Mean-field theory and entanglement in the transverse-field Ising model on an open chain of five sites

Each site has a spin ½ with Pauli matrices X, Y, Z, and a string is a product of these. Is the lowest energy of a product of single-site states also a lower bound on the lowest eigenvalue E₀?
  (a) H = −Z₁Z₂ − Z₂Z₃ − Z₃Z₄ − Z₄Z₅ − X₁ − 2X₂ − 2X₃ − 2X₄ − X₅
  (b) H = −Z₁Z₂ − Z₂Z₃ − Z₃Z₄ − Z₄Z₅ − X₁ − X₂ − X₃ − X₄ − X₅

Bounds are rounded outwards (lower ones down, upper ones up). Percentages come from the rounded numbers as printed.

(a) Such a product, with Bloch vectors (xᵢ, yᵢ, zᵢ), has the energy E = −z₁z₂ − z₂z₃ − z₃z₄ − z₄z₅ − x₁ − 2x₂ − 2x₃ − 2x₄ − x₅. Each vector has length at most 1, so with one Lagrange multiplier for each site,
  L = (x₁² + z₁²) + 2(x₂² + z₂²) + 2(x₃² + z₃²) + 2(x₄² + z₄²) + (x₅² + z₅²) ≤ 8,
and completing the squares gives
  2E + L + 8 = (x₁ − 1)² + 2(x₂ − 1)² + 2(x₃ − 1)² + 2(x₄ − 1)² + (x₅ − 1)² + (z₁ − z₂)² + (z₂ − z₃)² + (z₃ − z₄)² + (z₄ − z₅)².
So every product of single-site states, and every mixture of them, has E ≥ −(8 + 8)/2 = −8.

Now allow entanglement, and start from the state with X₁ = X₂ = X₃ = X₄ = X₅ = 1. With c = cos θ and s = sin θ, U = exp(iθG/2) has U†PU = cP + i·sPG if P anticommutes with G. Apply U in turn for
  G = Y₁Z₂, c₁ = 24/25, s₁ = 7/25
  G = Z₄Y₅, c₂ = 24/25, s₂ = 7/25
  G = Z₂Y₃, c₃ = 24/25, s₃ = 7/25
  G = Z₃Y₄, c₄ = 24/25, s₄ = 7/25
Only products of the fixed strings have nonzero means in the starting state, so ⟨Z₁Z₂⟩ = s₁ = 7/25, ⟨Z₂Z₃⟩ = s₃ = 7/25, ⟨Z₃Z₄⟩ = c₂s₄ = 168/625, ⟨Z₄Z₅⟩ = s₂c₄ = 168/625, ⟨X₁⟩ = c₁ = 24/25, ⟨X₂⟩ = c₁c₃ = 576/625, ⟨X₃⟩ = c₃c₄ = 576/625, ⟨X₄⟩ = c₂c₄ = 576/625, ⟨X₅⟩ = c₂ = 24/25. This gives ⟨H⟩ = −7/25 − 7/25 − 168/625 − 168/625 − 24/25 − 2·(576/625) − 2·(576/625) − 2·(576/625) − 24/25 = −8.5472. That is 6.8% deeper than the bound on products. So mean-field theory gives no lower bound, and every ground state is entangled.

On any set of mutually anticommuting strings P, Σ⟨P⟩² ≤ 1, because the operator Σ⟨P⟩P has the mean Σ⟨P⟩² and squares to that same number. These inequalities can be added with weights. The weighted sets
  1 × {Z₁Z₂, X₁}
  1 × {Z₁Z₂, X₂}
  1 × {Z₂Z₃, X₂}
  1 × {Z₂Z₃, X₃}
  1 × {Z₃Z₄, X₃}
  1 × {Z₃Z₄, X₄}
  1 × {Z₄Z₅, X₄}
  1 × {Z₄Z₅, X₅}
add up to 2⟨Z₁Z₂⟩² + 2⟨Z₂Z₃⟩² + 2⟨Z₃Z₄⟩² + 2⟨Z₄Z₅⟩² + ⟨X₁⟩² + 2⟨X₂⟩² + 2⟨X₃⟩² + 2⟨X₄⟩² + ⟨X₅⟩² ≤ 8. By Cauchy–Schwarz, with each squared coupling divided by its coefficient in that sum,
  ⟨H⟩² ≤ 8·(1/2 + 1/2 + 1/2 + 1/2 + 1 + 4/2 + 4/2 + 4/2 + 1) = 80,
so all states have ⟨H⟩ ≥ −4√5 ≥ −8.9443.

Hence −8.9443 ≤ E₀ ≤ −8.5472, a gap of 4.6% of the trial energy's depth below the spectrum's mean (at 0). Numerically (uncertified) E₀ ≈ −8.5907, so the lower bound has 89% of the slack.

(b) Here E = −z₁z₂ − z₂z₃ − z₃z₄ − z₄z₅ − x₁ − x₂ − x₃ − x₄ − x₅. With
  L = (3/2)(x₁² + z₁²) + 2(x₂² + z₂²) + 2(x₃² + z₃²) + 2(x₄² + z₄²) + (3/2)(x₅² + z₅²) ≤ 9,
we have
  2E + L + 17/6 = (1/2)(2x₂ − 1)² + (1/2)(2x₃ − 1)² + (1/2)(2x₄ − 1)² + (1/6)(3x₁ − 2)² + (1/6)(3x₅ − 2)² + (1/6)(3z₁ − 2z₂)² + (1/6)(−2z₄ + 3z₅)² + (1/12)(4z₂ − 3z₃)² + (1/12)(−3z₃ + 4z₄)² + (1/2)z₃².
So every product of single-site states has E ≥ −(9 + 17/6)/2 = −71/12 ≥ −5.9167.

Now allow entanglement, and start from the state with X₁ = X₂ = X₃ = X₄ = X₅ = 1. Apply U in turn for
  G = Z₃Y₄, c₁ = 15/17, s₁ = 8/17
  G = Z₄Y₅, c₂ = 15/17, s₂ = 8/17
  G = Y₂Z₃, c₃ = 15/17, s₃ = 8/17
  G = Y₁Z₂, c₄ = 15/17, s₄ = 8/17
Then ⟨Z₁Z₂⟩ = s₄ = 8/17, ⟨Z₂Z₃⟩ = s₃ = 8/17, ⟨Z₃Z₄⟩ = s₁ = 8/17, ⟨Z₄Z₅⟩ = s₂ = 8/17, ⟨X₁⟩ = c₄ = 15/17, ⟨X₂⟩ = c₃c₄ = 225/289, ⟨X₃⟩ = c₁c₃ = 225/289, ⟨X₄⟩ = c₁c₂ = 225/289, ⟨X₅⟩ = c₂ = 15/17. This gives ⟨H⟩ = −8/17 − 8/17 − 8/17 − 8/17 − 15/17 − 225/289 − 225/289 − 225/289 − 15/17 = −1729/289 ≤ −5.9826. That is 1.1% deeper than the bound on products, so the ground state is entangled.

The weighted sets
  4 × {Z₁Z₂, X₁}
  1 × {Z₁Z₂, X₂}
  3 × {Z₂Z₃, X₂}
  2 × {Z₂Z₃, X₃}
  2 × {Z₃Z₄, X₃}
  3 × {Z₃Z₄, X₄}
  1 × {Z₄Z₅, X₄}
  4 × {Z₄Z₅, X₅}
add up to 5⟨Z₁Z₂⟩² + 5⟨Z₂Z₃⟩² + 5⟨Z₃Z₄⟩² + 5⟨Z₄Z₅⟩² + 4⟨X₁⟩² + 4⟨X₂⟩² + 4⟨X₃⟩² + 4⟨X₄⟩² + 4⟨X₅⟩² ≤ 20. By Cauchy–Schwarz,
  ⟨H⟩² ≤ 20·(1/5 + 1/5 + 1/5 + 1/5 + 1/4 + 1/4 + 1/4 + 1/4 + 1/4) = 41,
so all states have ⟨H⟩ ≥ −√41 ≥ −6.4032.

Hence −6.4032 ≤ E₀ ≤ −5.9826, a gap of 7.0% of the trial energy's depth below the spectrum's mean (at 0). Numerically E₀ ≈ −6.0267, so the lower bound has 90% of the slack.